A one-dimensional complex ABCD with contact forces

The real line holds one particle A of mass 1 and charge −1, one particle B of mass 4 and charge −1, one particle C of mass 1 and charge 1 and one particle D of mass 4 and charge 3. H = Σpᵢ²/2mᵢ + Σgᵢⱼδ(xᵢ − xⱼ) over six pairs (ħ = 1), with the charges' products g(AB) = 1, g(AC) = −1, g(AD) = −3, g(BC) = −1, g(BD) = −3 and g(CD) = 3. Is ABCD stable, and where is the bottom E of its spectrum?

Decimal bounds are rounded outwards (lower ones down, upper ones up). Percentages come from the printed bounds.

A pair of reduced mass μ has the cusp exp(−κ|x|), with κ = −μg: κ(AB) = −1 × 4/5 = −4/5, κ(AC) = 1 × 1/2 = 1/2, κ(AD) = 3 × 4/5 = 12/5, κ(BC) = 1 × 4/5 = 4/5, κ(BD) = 3 × 2 = 6 and κ(CD) = −3 × 4/5 = −12/5. So AC is bound at −½ × 1/2 × 1 = −1/4, AD is bound at −½ × 12/5 × 3 = −18/5, BC is bound at −½ × 4/5 × 1 = −2/5 and BD is bound at −½ × 6 × 3 = −9.

Hall–Post: the internal kinetic energy is the sum of the pairs' relative ones with weights (mᵢ + mⱼ)/10, and each weight divides that pair's energy. Dropping the AB and CD repulsion leaves E ≥ −(1/4)/(1/5) − (18/5)/(1/2) − (2/5)/(1/2) − 9/(4/5) = −41/2 = −20.5000.

Barta: E is at least the least Hψ/ψ of any positive ψ. The product ψ of the six cusps cancels every δ, and decays in each gap at the rate a = Σκ of the pairs spanning it. With vᵢ = −∂ᵢ ln ψ/mᵢ, the twelve orderings up to reflection have
ordering | a | v | Hψ/ψ = −Σ½mv²
ABCD | 21/10, 97/10, 6 | −21/10, −19/10, 37/10, 3/2 | −2077/100
ABDC | 21/10, 97/10, −11/10 | −21/10, −19/10, 27/10, −11/10 | −2461/100
ACBD | 21/10, 0, 6 | −21/10, 21/10, −3/2, 3/2 | −1341/100
ACDB | 21/10, 0, 6 | −21/10, 21/10, −3/2, 3/2 | −1341/100
ADBC | 21/10, 33/10, −11/10 | −21/10, −3/10, 11/10, −11/10 | −541/100
ADCB | 21/10, 33/10, 6 | −21/10, −3/10, −27/10, 3/2 | −1053/100
BACD | 6, 97/10, 6 | −3/2, −37/10, 37/10, 3/2 | −2269/100
BADC | 6, 97/10, −11/10 | −3/2, −37/10, 27/10, −11/10 | −2653/100
BCAD | 6, 33/10, 6 | −3/2, 27/10, −27/10, 3/2 | −1629/100
BDAC | 6, 0, −11/10 | −3/2, 3/2, 11/10, −11/10 | −1021/100
CABD | −11/10, 0, 6 | 11/10, −11/10, −3/2, 3/2 | −1021/100
CBAD | −11/10, 33/10, 6 | 11/10, −11/10, −27/10, 3/2 | −1117/100
The least value, in BADC, proves E ≥ −2653/100 = −26.5300. The rate between C and ABD is −11/10, so ψ is not normalizable and is no trial state.

The v need not be a gradient. Squaring ∂ᵢ + mᵢvᵢ proves E ≥ −max Σ½mv² whenever the separation speeds of two neighbours, before and after their exchange, add up to at least −2g: −2 for AB, 2 for AC, 6 for AD, 2 for BC, 6 for BD and −6 for CD. The optimum rounds to this, with v reversed and negated in mirror images.
ordering | v | Σ½mv²
ABCD | −1.1, −0.99, 4.01, 0.27 | 10.75105
ABDC | −1.48, −1.41, 1.79, 0 | 11.4796
ACBD | −1.34, 1.35, −1.55, 1.56 | 11.48125
ACDB | −1.78, 1.79, −1.44, 1.45 | 11.53845
ADBC | −2.56, −1.08, 1.72, 0 | 11.5264
ADCB | −2.95, 0.08, −2.52, 1.28 | 10.81605
BACD | −0.58, −2.23, 3.6, 0.25 | 9.76425
BADC | −0.91, −2.98, 1.65, 0 | 11.5414
BCAD | −1.32, 1.8, −1.8, 1.32 | 10.2096
BDAC | −1.78, 1, 2.37, 0.8 | 11.46525
CABD | −0.57, −1.26, −1.38, 1.84 | 11.53625
CBAD | 0, −0.96, −2.84, 1.68 | 11.5208
In ADBC, for instance, AD has 1.48 + 4.52 = 6 with DABC, DB has 2.8 + 3.2 = 6 with ABDC and BC has −1.72 + 3.8 = 2.08 with ADCB. Hence E ≥ −11.5414.

For an upper bound, let the rate in a gap depend freely on the two groups that it separates: a = 2 for A–BCD, 5.9 for B–ACD, 0.01 for C–ABD, 7.8 for D–ABC, 7.9 for AB–CD, 1.9 for AC–BD and 5.9 for AD–BC.
ordering | probability, rounded to sum to 1 | v | Σ½mv² | contacts Σga
ABCD | 0.0002 | −2, −1.475, 0.1, 1.95 | 13.96 | 2 − 7.9 + 23.4 = 17.5
ABDC | 0.1814 | −2, −1.475, 1.9725, 0.01 | 14.13 | 2 − 23.7 + 0.03 = −21.67
ACBD | 0.0010 | −2, 0.1, −1.475, 1.95 | 13.96 | −2 − 1.9 − 23.4 = −27.3
ACDB | 0.0013 | −2, 0.1, −1, 1.475 | 8.356 | −2 + 5.7 − 17.7 = −14
ADBC | 0.2428 | −2, −0.975, 1.4725, 0.01 | 8.238 | −6 − 17.7 − 0.01 = −23.71
ADCB | 0.0004 | −2, −0.975, 0, 1.475 | 8.253 | −6 + 17.7 − 5.9 = 5.8
BACD | 0.0001 | −1.475, −2, 0.1, 1.95 | 13.96 | 5.9 − 7.9 + 23.4 = 21.4
BADC | 0.0615 | −1.475, −2, 1.9725, 0.01 | 14.13 | 5.9 − 23.7 + 0.03 = −17.77
BCAD | 0.0001 | −1.475, 0, −1.9, 1.95 | 13.76 | −5.9 − 5.9 − 23.4 = −35.2
BDAC | 0.2556 | −1.475, 1, 1.89, 0.01 | 8.137 | −17.7 − 5.7 − 0.01 = −23.41
CABD | 0.1933 | −0.01, −1.89, −1.475, 1.95 | 13.74 | −0.01 + 1.9 − 23.4 = −21.51
CBAD | 0.0623 | −0.01, −1.4725, −1.9, 1.95 | 13.75 | −0.01 + 5.9 − 23.4 = −17.51
The unrounded entries give E ≤ −10.9946, and sums of 3, 8 and 24 such functions give −11.0581, −11.1186 and −11.1388 (0.80 s).

Against E ≤ −11.1388, relative gaps are 84% for Hall–Post, 138% for Barta and 3.3% for the unrounded v, whose bound is −11.5077 (20 ms). Dropping the AB repulsion lowers that to −12.942. Dropping the CD repulsion lowers that to −12.603.

The same bound on the fragments gives thresholds of at least −11.3907 for C + ABD, −37/4 for AC + BD, at least −9.0001 for A + BCD, −4 for AD + BC, at least −3.6635 for B + ACD, at least −0.6348 for D + ABC and 0 for AB + CD. The upper bound is not below the value for C + ABD, so stability is left open.